Testing a local energy checked on a grid for a linear potential in four dimensions

(a) A particle in four dimensions has H = −∇² + V with V = r (ħ²/2m = 1). E₀ is its lowest energy with angular momentum ℓ = 2. Writing ψ = r²Yf(r), with Y a spherical harmonic, makes f a radial function in 8 dimensions, with ∇²f = f″ + 7f′/r and weight r⁷. Let C be the least value of Hξ/ξ at r = 1/2, 1, 3/2 and 2, where ξ > 0 stands for f and has −ξ′/ξ = 7/4. Prove or refute the claim E₀ ≥ C.
(b) E₀ is its lowest energy with angular momentum ℓ = 3. Writing ψ = r³Yf(r), with Y a spherical harmonic, makes f a radial function in 10 dimensions, with ∇²f = f″ + 9f′/r and weight r⁹. Let C be the least value of Hξ/ξ at r = 1/2, 1, 3/2 and 2, where ξ > 0 stands for f and has −ξ′/ξ = 9/4. The rest is as in (a).

Bounds are rounded outwards (lower ones down, upper ones up), and in the proof C is rounded towards E₀. Gaps and percentages come from the rounded numbers as printed.

(a) The local energy is r + 49/(4r) − 49/16, with the values
  r = 1/2: 1/2 − 49/16 + 49/2 = 351/16
  r = 1: 1 − 49/16 + 49/4 = 163/16
  r = 3/2: 3/2 − 49/16 + 49/6 = 317/48
  r = 2: 2 − 49/16 + 49/8 = 81/16
so C = 81/16 > 5.062. But at r = 4 it is 4 − 49/16 + 49/16 = 4, which is lower, so Barta's inequality with ξ does not give C.

The state f = e^(−a²r²/2) has ⟨rⁿ⁺²⟩/⟨rⁿ⟩ = (n + 8)/(2a²) and ⟨r⟩ = 35√π/(32a), and kinetic energy 4a². So ⟨H⟩ = 4a² + 35√π/(32a), which has a minimum near a = 0.623, and a = 2/3 gives E₀ ≤ 16/9 + 105√π/64 < 4.686. That is less than C, so the claim is false.

A valid lower bound. For real W(r), integrating ‖f′ + Wf‖² by parts gives H = A†A + U, with A = d/dr + W and U = V + div W − W², where div W = W′ + 7W/r (it is enough to treat f that vanish near r = 0). As A†A ≥ 0, E₀ ≥ inf U, and a number lies under U if the difference can be written with no negative term. With W = a, U = r − a² + 7a/r, and inf U is largest near a = 1.21. For W = 4/3,
  div W = 28/(3r) and W² = 16/9
  U = r − 16/9 + 28/(3r)
  r(U − 389/90) = r² − 61r/10 + 28/3 = (r − 61/20)² + 37/1200 ≥ 0
so E₀ ≥ 389/90 > 4.322.

So 4.322 ≤ E₀ ≤ 4.686, a gap of 7.8% of the height above the bottom of the well. Numerically (uncertified) E₀ ≈ 4.6582. On the same scale the lower bound misses it by 7.2%, and the upper by 0.60%. C = 5.0625 lies above the numerical E₀ by 8.7% of that scale.

(b) The local energy is r + 81/(4r) − 81/16, with the values
  r = 1/2: 1/2 − 81/16 + 81/2 = 575/16
  r = 1: 1 − 81/16 + 81/4 = 259/16
  r = 3/2: 3/2 − 81/16 + 27/2 = 159/16
  r = 2: 2 − 81/16 + 81/8 = 113/16
so C = 113/16 > 7.062. But at r = 5 it is 5 − 81/16 + 81/20 = 319/80, which is lower, so Barta's inequality with ξ does not give C.

The state f = e^(−a²r²/2) has ⟨rⁿ⁺²⟩/⟨rⁿ⟩ = (n + 10)/(2a²) and ⟨r⟩ = 315√π/(256a), and kinetic energy 5a². So ⟨H⟩ = 5a² + 315√π/(256a), which has a minimum near a = 0.602, and a = 3/5 gives E₀ ≤ 9/5 + 525√π/256 < 5.435. That is less than C, so the claim is false.

A valid lower bound. For real W(r), integrating ‖f′ + Wf‖² by parts gives H = A†A + U, with A = d/dr + W and U = V + div W − W², where div W = W′ + 9W/r (it is enough to treat f that vanish near r = 0). With W = a, U = r − a² + 9a/r, and inf U is largest near a = 1.31. For W = 3/2,
  div W = 27/(2r) and W² = 9/4
  U = r − 9/4 + 27/(2r)
  r(U − 61/12) = r² − 22r/3 + 27/2 = (r − 11/3)² + 1/18 ≥ 0
so E₀ ≥ 61/12 > 5.083.

So 5.083 ≤ E₀ ≤ 5.435, a gap of 6.5% of the height above the bottom of the well. Numerically (uncertified) E₀ ≈ 5.4290. On the same scale the lower bound misses it by 6.4%, and the upper by 0.11%. C = 7.0625 lies above the numerical E₀ by 30% of that scale.